A particle on a graph of six sites and nine bonds with one lead

A particle hops with amplitude −1 along the bonds 1–2, 2–3, 2–4, 2–5, 3–4, 3–5, 4–5, 4–6, 5–6, and along semi-infinite chains: one at site 4. The graph's sites have energies ε, and the chains' sites 0. Is the bottom of the spectrum, E₀, a bound state below the band edge −2?
  (a) ε = (1, 2, 1, 0, 1, 0)
  (b) ε = (0, 0, 0, 0, 0, 0)
  (c) ε = (0, 0, 0, 0, 1, 1)
  (d) ε = (2, 0, 2, 1, 1, 3)

Bounds are rounded outwards (lower ones down, upper ones up). Percentages come from the rounded numbers as printed.

(a) No hopping is positive, so for any positive ψ, H minus the ratios Hψ/ψ is a sum of squares. The least ratio is therefore a lower bound, even if ψ is not normalizable. Let ψ change by a factor x with each step out along a chain, where the ratio is then −x − 1/x. With x = 3/7 and ψ = (4, 15, 18, 30, 21, 18), Hψ on the graph is
  4 − 15 = −11, 30 − 4 − 18 − 30 − 21 = −43, 18 − 15 − 30 − 21 = −48, −15 − 18 − 21 − 18 − 90/7 = −594/7, 21 − 15 − 18 − 30 − 18 = −60, −30 − 21 = −51
The least ratio is −43/15 there and −58/21 outside, so E₀ ≥ −43/15 ≥ −2.8667.

For an upper bound, take x = 2/5 and ψ = (1, 4, 5, 8, 6, 5). A chain at site i has the amplitudes ψᵢx, ψᵢx², …, which add ψᵢ²x²/(1 − x²) to the squared norm and −2ψᵢ²x/(1 − x²) to the energy. Over the chains Σψᵢ² = 64, so ⟨H⟩ = [−2(4 + 20 + 32 + 24 + 40 + 30 + 48 + 40 + 30) + 1 + 32 + 25 + 36 − 64·(20/21)]/[167 + 64·(4/21)] ≤ −2.8068. As that is below −2, the particle binds.

Hence −2.8667 ≤ E₀ ≤ −2.8068, a gap of 7.4% of the trial state's binding energy (2.8068 − 2 = 0.8068). Numerically (uncertified) E₀ ≈ −2.8112, so the lower bound has 93% of the slack.

(b) With x = 1/3 and ψ = (8, 26, 24, 30, 28, 17), Hψ is
  −26, −8 − 24 − 30 − 28 = −90, −26 − 30 − 28 = −84, −26 − 24 − 28 − 17 − 10 = −105, −26 − 24 − 30 − 17 = −97, −30 − 28 = −58
The least ratio is −7/2 there and −10/3 outside, so E₀ ≥ −7/2 = −3.5.

For an upper bound, take x = 1/3 and ψ = (2, 8, 7, 9, 8, 5). Over the chains Σψᵢ² = 81, so ⟨H⟩ = [−2(16 + 56 + 72 + 64 + 63 + 56 + 72 + 45 + 40) − 81·(3/4)]/[287 + 81·(1/8)] = −8230/2377 ≤ −3.4623. As that is below −2, the particle binds.

Hence −3.5 ≤ E₀ ≤ −3.4623, a gap of 2.6% of the trial state's binding energy (3.4623 − 2 = 1.4623). Numerically E₀ ≈ −3.4671, so the lower bound has 87% of the slack.

(c) With x = 2/5 and ψ = (8, 26, 24, 30, 22, 13), Hψ is
  −26, −8 − 24 − 30 − 22 = −84, −26 − 30 − 22 = −78, −26 − 24 − 22 − 13 − 12 = −97, 22 − 26 − 24 − 30 − 13 = −71, 13 − 30 − 22 = −39
The least ratio is −13/4 there and −29/10 outside, so E₀ ≥ −13/4 = −3.25.

For an upper bound, take x = 1/3 and ψ = (2, 6, 6, 7, 5, 3). Over the chains Σψᵢ² = 49, so ⟨H⟩ = [−2(12 + 36 + 42 + 30 + 42 + 30 + 35 + 21 + 15) + 25 + 9 − 49·(3/4)]/[159 + 49·(1/8)] = −4230/1321 ≤ −3.2021. As that is below −2, the particle binds.

Hence −3.25 ≤ E₀ ≤ −3.2021, a gap of 4.0% of the trial state's binding energy (3.2021 − 2 = 1.2021). Numerically E₀ ≈ −3.2069, so the lower bound has 90% of the slack.

(d) With x = 1/2 and ψ = (7, 30, 18, 27, 24, 10), Hψ is
  14 − 30 = −16, −7 − 18 − 27 − 24 = −76, 36 − 30 − 27 − 24 = −45, 27 − 30 − 18 − 24 − 10 − 27/2 = −137/2, 24 − 30 − 18 − 27 − 10 = −61, 30 − 27 − 24 = −21
The least ratio is −61/24 there and −5/2 outside, so E₀ ≥ −61/24 ≥ −2.5417.

For an upper bound, take x = 1/2 and ψ = (2, 9, 5, 8, 7, 3). Over the chains Σψᵢ² = 64, so ⟨H⟩ = [−2(18 + 45 + 72 + 63 + 40 + 35 + 56 + 24 + 21) + 8 + 50 + 64 + 49 + 27 − 64·(4/3)]/[232 + 64·(1/3)] = −953/380 ≤ −2.5078. As that is below −2, the particle binds.

Hence −2.5417 ≤ E₀ ≤ −2.5078, a gap of 6.7% of the trial state's binding energy (2.5078 − 2 = 0.5078). Numerically E₀ ≈ −2.5117, so the lower bound has 88% of the slack.